Casimir bounds for Cr₉Ni as a ring of 10

Sites 1…9 are Cr³⁺ (s = 3/2); site 10 is Ni²⁺ (s = 1). H = Σ J Sᵢ·Sⱼ over 10 bonds (model values, cm⁻¹):
J = 48 on 1–10, 9–10
J = 12 on 1–2, 2–3, 3–4, 4–5, 5–6, 6–7, 7–8, 8–9
Bound E₀, the lowest of its 786,432 energies, by splitting H into solvable pieces.

Bounds, including those in the coupled state's steps, are rounded outwards (lower ones down, upper ones up). Gaps, the slack and its shares come from the printed numbers.

If H is a sum of pieces, E₀ is at least the sum of their lowest eigenvalues. S(A) sums the spins on the sites A, so S(A)² = Σ s(s+1) + 2Σ Sᵢ·Sⱼ. Two such spins of sizes a and b, coupled to c (written a ⊗ b → c), have S(A)·S(B) = [c(c+1) − a(a+1) − b(b+1)]/2. Images are under (1 9)(2 8)(3 7)(4 6).

Minimizing each bond, E₀ ≥ −8×12×(3/2)×(3/2 + 1) − 2×48×1×(3/2 + 1) = −600. That would need S₂·S(1,3) = −2×3.75 = −7.5, below its minimum −6.

A star is a site with some of its neighbours. A linear program shares the couplings among stars:
  12 S₂·S(1,3) ≥ −12×(3/2)×(3 + 1) = −72; likewise S₈·S(7,9)
  12 S₄·S(3,5) ≥ −12×(3/2)×(3 + 1) = −72; likewise S₆·S(5,7)
  48 S₁₀·S(1,9) ≥ −48×1×(3 + 1) = −192
So E₀ ≥ −2×72 − 2×72 − 192 = −480.

Any state's mean energy bounds E₀ from above. A collinear state with 2, 4, 6, 8, 10 down satisfies every bond and gives −2×72 − 8×27 = −360. In a coupled state Sᵢ acts as gᵢS(A) (projection theorem), with g = 1 at first. Joining A to B adds the energy K times the product S(A)·S(B), where K = Σ J gᵢgⱼ over the bonds between them:
  Align S(1,9) to 3: g = 1/2.
  Align S(6,8) to 3: g = 1/2.
  S(1,9) with S₁₀, 3 ⊗ 1 → 2: product (6 − 12 − 2)/2 = −4, K = 2×48×(1/2) = 48, energy −192; g scales by (12 − 4)/6 = 4/3 and −1/3.
  S(1,9,10) with S₃, 2 ⊗ 3/2 → 7/2: product (15.75 − 6 − 3.75)/2 = 3, K = 0, energy 0; g scales by (6 + 3)/15.75 = 4/7 and 3/7.
  S(1,3,9,10) with S₂, 7/2 ⊗ 3/2 → 2: product (6 − 15.75 − 3.75)/2 = −6.75, K = 12×(8/21) + 12×(3/7) = 68/7, energy −459/7; g scales by (15.75 − 6.75)/6 = 3/2 and −1/2.
  S(1,2,3,9,10) with S₅, 2 ⊗ 3/2 → 7/2: product (15.75 − 6 − 3.75)/2 = 3, K = 0, energy 0; g scales by (6 + 3)/15.75 = 4/7 and 3/7.
  S(1,2,3,5,9,10) with S₄, 7/2 ⊗ 3/2 → 2: product (6 − 15.75 − 3.75)/2 = −6.75, K = 12×(18/49) + 12×(3/7) = 468/49, energy −3159/49; g scales by (15.75 − 6.75)/6 = 3/2 and −1/2.
  S(1…5,9,10) with S₇, 2 ⊗ 3/2 → 7/2: product (15.75 − 6 − 3.75)/2 = 3, K = 0, energy 0; g scales by (6 + 3)/15.75 = 4/7 and 3/7.
  S(1…5,7,9,10) with S(6,8), 7/2 ⊗ 3 → 1/2: product (0.75 − 15.75 − 12)/2 = −13.5, K = 12×(18/49)×(1/2) + 2×12×(3/7)×(1/2) + 12×(96/343)×(1/2) = 3096/343, energy < −121.85.
So E₀ ≤ −192 − 459/7 − 3159/49 − 121.85 < −443.89, with S = 1/2.

method | certified E₀ | relative gap to −460.60
10 bonds | ≥ −600.00 | 30%
+ 10 stars | ≥ −480.00 | 4.2%
+ mixtures of S(A)², S(B)², S(A)·S(B) (1 s) | ≥ −480.00 | 4.2%
SDP, ⟨O†O⟩ ≥ 0 for O linear in the spins (25 moments, <0.1 s) | ≥ −622.91 | 35%
SDP, O quadratic (560 moments, 1 s) | ≥ −463.42 | 0.61%
collinear | ≤ −360.00 | 22%
coupled | ≤ −443.89 | 3.6%
matrix-product state (80 multiplets kept, S = 1/2, 2 s) | ≤ −460.60 | 0

Uncertified ⟨Sᵢ·Sⱼ⟩, averaged over images, in the matrix-product state (coupled state in brackets): −2.76 (−2.23) on 1–2, −1.97 (−2.00) on 1–10, −2.84 (−2.89) on 2–3, −2.86 (−2.69) on 3–4, −2.84 (−2.69) on 4–5. The last split's slack, −460.6 + 480 = 19.4, divides among its pieces by how far their means in that state (from unrounded correlations) exceed their minima:
piece | mean | minimum | share with images
12 S₂·S(1,3) | −67.2 | −72 | 49%
12 S₄·S(3,5) | −68.4 | −72 | 37%
48 S₁₀·S(1,9) | −189.4 | −192 | 13%
Rounding makes the shares total 99%.